The magnetization curve of a spin-(½, 2, ½) Heisenberg strip with three sites, two triangles and one pendant spin per cell

Each cell n ∈ ℤ has spins aₙ, bₙ and cₙ of lengths ½, 2 and ½ (ħ = 1), and

H = H₀ − h Sᶻ_total, with H₀ = Σₙ [aₙ·bₙ + aₙ·cₙ + cₙ·aₙ₊₁ + aₙ·aₙ₊₁ + cₙ·cₙ₊₁].

Bound M, the ground state's Sᶻ per cell, for h ≥ 0.

Bounds on energies, M and h are rounded outwards (lower ones down, upper ones up). Widths come from the printed bounds.

Let e(h) be the ground-state energy per cell. At h = 2.5, the translates of

K = a₂·b₂ + a₂·c₂ + c₂·a₃ + a₂·a₃ + c₁·c₂ − 2.5 aᶻ₂ − 2.5 bᶻ₂ − 1.25 cᶻ₁ − 1.25 cᶻ₂

add up to H. The lowest sectors of K begin at −6.159 for total Sᶻ = 1 (15 states), −6.838 for 2 (11), −6.9161 for 3 (5) and −5.5 for 4 (1). So e(2.5) ≥ −6.917.

Below, L ≤ e comes in the same way from clusters of up to eight spins, with the best added operator that cancels between translates. These are separate certificates, which are not printed, and L(2.5) = −6.74 improves on the bound from K. A matrix-product state with ⟨H₀⟩ ≤ ε and magnetization m (both rounded safely) gives e ≤ U = ε − hm, rounded up. Reversing all spins shows that M ≥ 0 for h > 0. A ground state at h is a trial state at h′, so (h′ − h)M ≤ U(h) − L(h′), and the best h′ on each side gives the last column. A cluster certificate proves M = 3 for h > 5.213.

h | ε | m | U | L | proved M
0 | −2.1469 | 0 | −2.1469 | −2.235 | within ±1.41
0.5 | −1.9584 | 1.6548 | −2.7858 | −2.851 | 1.10 to 1.80
1 | −1.7802 | 1.8743 | −3.6545 | −3.682 | 1.60 to 2.01
1.5 | −1.6511 | 2 | −4.6511 | −4.664 | 1.938 to 2.026
2 | −1.6511 | 2 | −5.6511 | −5.664 | 1.97 to 2.18
2.5 | −1.0159 | 2.2729 | −6.6981 | −6.74 | 2.06 to 2.45
3 | −0.6339 | 2.4134 | −7.8741 | −7.922 | 2.26 to 2.55
3.5 | −0.3645 | 2.4966 | −9.1026 | −9.152 | 2.36 to 2.64
4 | −0.1038 | 2.5658 | −10.367 | −10.424 | 2.44 to 2.71
4.5 | 0.2768 | 2.6551 | −11.6711 | −11.742 | 2.51 to 2.81
5 | 0.9468 | 2.7953 | −13.0297 | −13.072 | 2.60 to 2.95
5.5 | 2 | 3 | −14.5 | −14.5 | 3

The trial energy −1.6511 − 2h exceeds L(1) by at most 0.0309 and L(2) by at most 0.0129, so 2 − 0.0309/(h − 1) ≤ M ≤ 2 + 0.0129/(2 − h) in between. For 1.625 ≤ h ≤ 1.875, this keeps M within 1.95 to 2.11, where 2 is 2/3 of saturation. The trial state at h = 1.5 has, averaged over n, ⟨aᶻₙ⟩ = −0.289, ⟨bᶻₙ⟩ = 1.852, ⟨cᶻₙ⟩ = 0.437, ⟨aₙ·bₙ⟩ = −1.321, ⟨aₙ·cₙ⟩ = −0.289, ⟨cₙ·aₙ₊₁⟩ = −0.289, ⟨aₙ·aₙ₊₁⟩ = 0.052 and ⟨cₙ·cₙ₊₁⟩ = 0.195.

At h = 2, the rows 1.5 and 2.5 give (−4.664 + 5.6511)/0.5 ≤ M ≤ (−5.6511 + 6.74)/0.5. That interval depends on the cluster (a run of sites in the order a₁, b₁, c₁, a₂, …) as follows. The row c₁…a₃ beats the −6.917 of K on the same cluster, because K has only simple weights and no other added operator.

best of up to three clusters of each length, by the sum of both L | L(1.5) | L(2.5) | M(2) | width, as a part of saturation | time
c₁…a₃ | −4.716 | −6.898 | 1.87 to 2.50 | 21% | 0.2 s
a₁…c₂ | −4.694 | −6.857 | 1.91 to 2.42 | 17% | 0.8 s
a₁…a₃ | −4.674 | −6.753 | 1.95 to 2.21 | 8.7% | 2 s
first table (up to 8 spins) | −4.664 | −6.74 | 1.97 to 2.18 | 7.0% | 13 s

The rounded table can't prove an exactly flat plateau, but it limits how wide one can be. A state of magnetization M has ⟨H₀⟩ ≥ L + hM for every row of the first table. To be a ground state it must lie at or below every trial energy, which is possible only between the fields listed here for chosen values of M.

M | ⟨H₀⟩ ≥ | lowest h | highest h
0 | −2.235 | 0 | (−1.9584 + 2.235)/1.6548 ≤ 0.17
1 | −2.235 | 0 | (−1.9584 + 2.235)/(1.6548 − 1) ≤ 0.43
2 | −1.664 | (−1.664 + 1.7802)/(2 − 1.8743) ≥ 0.92 | (−1.0159 + 1.664)/(2.2729 − 2) ≤ 2.38